SU(2) electrons at fillings 1/3, 2/3 and 3/2 of a Landau level that is 90% n = 1 and 10% n = 0, near a weaker dielectric

Electrons with two degenerate flavours on the infinite plane are confined to a Landau level that is 90% n = 1 and 10% n = 0, with ν particles per flux quantum. Lengths are in magnetic lengths ℓ, and energies in e²/ℓ. A half-space with 0.25 times the host's permittivity begins at distance 3, which gives each unit charge an image 0.6. The pair potential is v(r) = 1/r + 0.6/√(r² + 36), with transform v̂(k) = 2π(1 + 0.6 exp(−6k))/k. The level's form factor is F = 1 − (9/20)x, with x = k². We bound ε, the least interaction energy per particle less the uniform mean field, over all flavour states, in this projected model.

Bounds are rounded outwards: lower ones and their terms down, and upper ones (the trial states' energies) up. Gaps and percentages come from the printed numbers.

The guiding centres Rⱼ have a structure factor s = ⟨|Σⱼ exp(ik·Rⱼ)|²⟩/N ≥ 0, averaged over angles and without the mean density's peak. Write x = k² and [f] = ∫s f exp(−x/2) dx. A particle has on average aₘ = 2ν − 2(−1)ᵐ + [Lₘ] ≥ 0 partners of relative angular momentum m, with Laguerre's Lₘ(x). Swapping a pair's flavours gives −(−1)ᵐ, so the SU(2) generators' structure factor, also nonnegative, has moments [Lₘ]′ = 3 − (3/2)aₘ for even m and −3 + (1/2)aₘ for odd m. Pairs of holes can't be negative in number either, so aₘ ≥ 12 − 12/ν for odd m and 4 − 4/ν for even m. With U = (1 − (9/20)x)² v̂/(4π), ε = ε₀ + [U]/2, where ε₀ = −½∫U exp(−x/2) dx = −0.49006, rounded down. Since s ≥ 0, any W ≤ U has [W] ≤ [U], and any Y ≥ 0 has [Y] ≥ 0. A certificate is a W whose moment the constraints bound from below. Interval arithmetic proves each inequality for all x > 0.

ν = 1/3.
W = 0.092L₀ + 0.015L₁ + 0.077L₂ + 0.009L₃ = 0.193 − 0.196x + 0.104x²/2 − 0.009x³/6 ≤ U

x | 0.5 | 1 | 2.5 | 4 | 7 | 9.5 | 15
U | 0.4284 | 0.1515 | 0.0049 | 0.1600 | 0.8736 | 1.740 | 4.268
W | 0.1078 | 0.0475 | 0.0046 | 0.1450 | 0.8545 | 1.738 | 3.891

So [W] = 0.29 − 0.386ν + 0.092a₀ + 0.015a₁ + 0.077a₂ + 0.009a₃, and ε ≥ −0.4901 + 0.0806 = −0.4095.

ν = 2/3.
W = 0.061L₀ + 0.066L₂ + 0.005L₃ = 0.132 − 0.147x + 0.081x²/2 − 0.005x³/6 ≤ U

x | 0.5 | 1 | 2.6 | 4 | 7 | 10 | 14.4
U | 0.4284 | 0.1515 | 0.0090 | 0.1600 | 0.8736 | 1.937 | 3.957
W | 0.0685 | 0.0247 | 0.0089 | 0.1387 | 0.8017 | 1.879 | 3.925

So [W] = 0.244 − 0.264ν + 0.061a₀ + 0.066a₂ + 0.005a₃, and ε ≥ −0.49006 + 0.03400 = −0.45606.

ν = 3/2.
W = (1/16)L₀ − 0.00005L₁ + 0.06895L₂ + 0.00615L₃ = 0.13755 − 0.1563x + 0.0874x²/2 − 0.00615x³/6 ≤ U
Y = 0.0002L₀ − 0.0001L₁ + 0.0001L₂ − 0.0001L₃ = 0.0001 + 0.0002x − 0.0002x²/2 + 0.0001x³/6 ≥ 0

x | 0.5 | 1 | 2 | 2.7 | 4 | 7 | 11.8 | 15
U | 0.4284 | 0.1515 | 0.0035 | 0.0141 | 0.1600 | 0.8736 | 2.704 | 4.268
W | 0.0702 | 0.0239 | −0.0085 | 0.0139 | 0.1460 | 0.8332 | 2.694 | 4.166
Y | 0.0002 | 0.0002 | 0.0002 | 0.0002 | 0.0004 | 0.0023 | 0.0159 | 0.0369

So [W] − [Y]′ ≥ 0.03721 + 0.0628(a₀ − 4/3) + 0.0691(a₂ − 4/3) + 0.0062(a₃ − 4), and ε ≥ −0.49006 + 0.01860 = −0.47146.

Upper bounds come from Hartree–Fock states with full flavours and one partly filled. Uniform occupation f of a flavour gives its particles fε₀.

State | ν = 1/3 | ν = 2/3 | ν = 3/2
uniform occupation | −0.163 | −0.3267 | −0.4083
stripes | −0.345 (period 4.8) | −0.4178 (period 4.8) | −0.4552 (period 4.7)
triangular Wigner crystal | −0.367 | −0.4286 (of holes) | −0.4561
triangular crystal of 2-particle bubbles | −0.351 | −0.4206 (of holes) | −0.4574
triangular crystal of 3-particle bubbles | −0.313 | −0.4017 (of holes) | −0.4544

Optimized lower bounds follow, first from the pair constraints up to a given m, and last with one group of them left out.

Constraints | ν = 1/3 | ν = 2/3 | ν = 3/2 | Time
s ≥ 0 alone | −0.491 | −0.4901 | −0.4901 | –
m ≤ 1 | −0.491 | −0.4901 | −0.4901 | 0.06 s
m ≤ 3 | −0.410 | −0.4558 | −0.4712 | 0.08 s
m ≤ 5 | −0.410 | −0.4558 | −0.4712 | 0.09 s
m ≤ 7 | −0.410 | −0.4556 | −0.4711 | 0.1 s
m ≤ 11 | −0.409 | −0.4552 | −0.4711 | 0.2 s
m ≤ 15 | −0.409 | −0.4547 | −0.4711 | 0.2 s
m ≤ 19 | −0.409 | −0.4546 | −0.4711 | 0.3 s
m ≤ 19 without aₘ ≥ 0 | −0.491 | −0.4901 | −0.4711 | –
m ≤ 19 without the flavour channel | −0.409 | −0.4557 | −0.4711 | –
m ≤ 19 without hole pairs | – | – | −0.4901 | –

With gaps relative to the best trial energy:
At ν = 1/3, −0.409 ≤ ε ≤ −0.367 (11%); at maximal polarization, the pair constraints of the one partly filled flavour give ε ≥ −0.407.
At ν = 2/3, −0.4546 ≤ ε ≤ −0.4286 (6.1%); at maximal polarization, the pair constraints of the one partly filled flavour give ε ≥ −0.4484.
At ν = 3/2, −0.4711 ≤ ε ≤ −0.4574 (3.0%); at maximal polarization, the pair constraints of the one partly filled flavour give ε ≥ −0.4695.

The first amplitudes at the relaxations' optima are uncertified, and 0 means under 0.0005.

m | 0 | 1 | 2 | 3 | 4 | 5 | 6 | 7
pseudopotential Vₘ | 0.714 | 0.529 | 0.518 | 0.392 | 0.341 | 0.308 | 0.284 | 0.265
ν = 1/3: aₘ with pair constraints | 0 | 0 | 0 | 0 | 0.49 | 5.36 | 0.12 | 0
in the best trial state | 0 | 0.28 | 0 | 1.40 | 0 | 2.08 | 0 | 1.52
ν = 2/3: aₘ with pair constraints | 0 | 2.17 | 0 | 0.26 | 4.09 | 1.54 | 0 | 2.78
in the best trial state | 0 | 2.14 | 0 | 2.70 | 0 | 3.04 | 0 | 2.76
ν = 3/2: aₘ with pair constraints | 1.33 | 4.31 | 1.33 | 4.00 | 2.54 | 4.99 | 1.33 | 4.00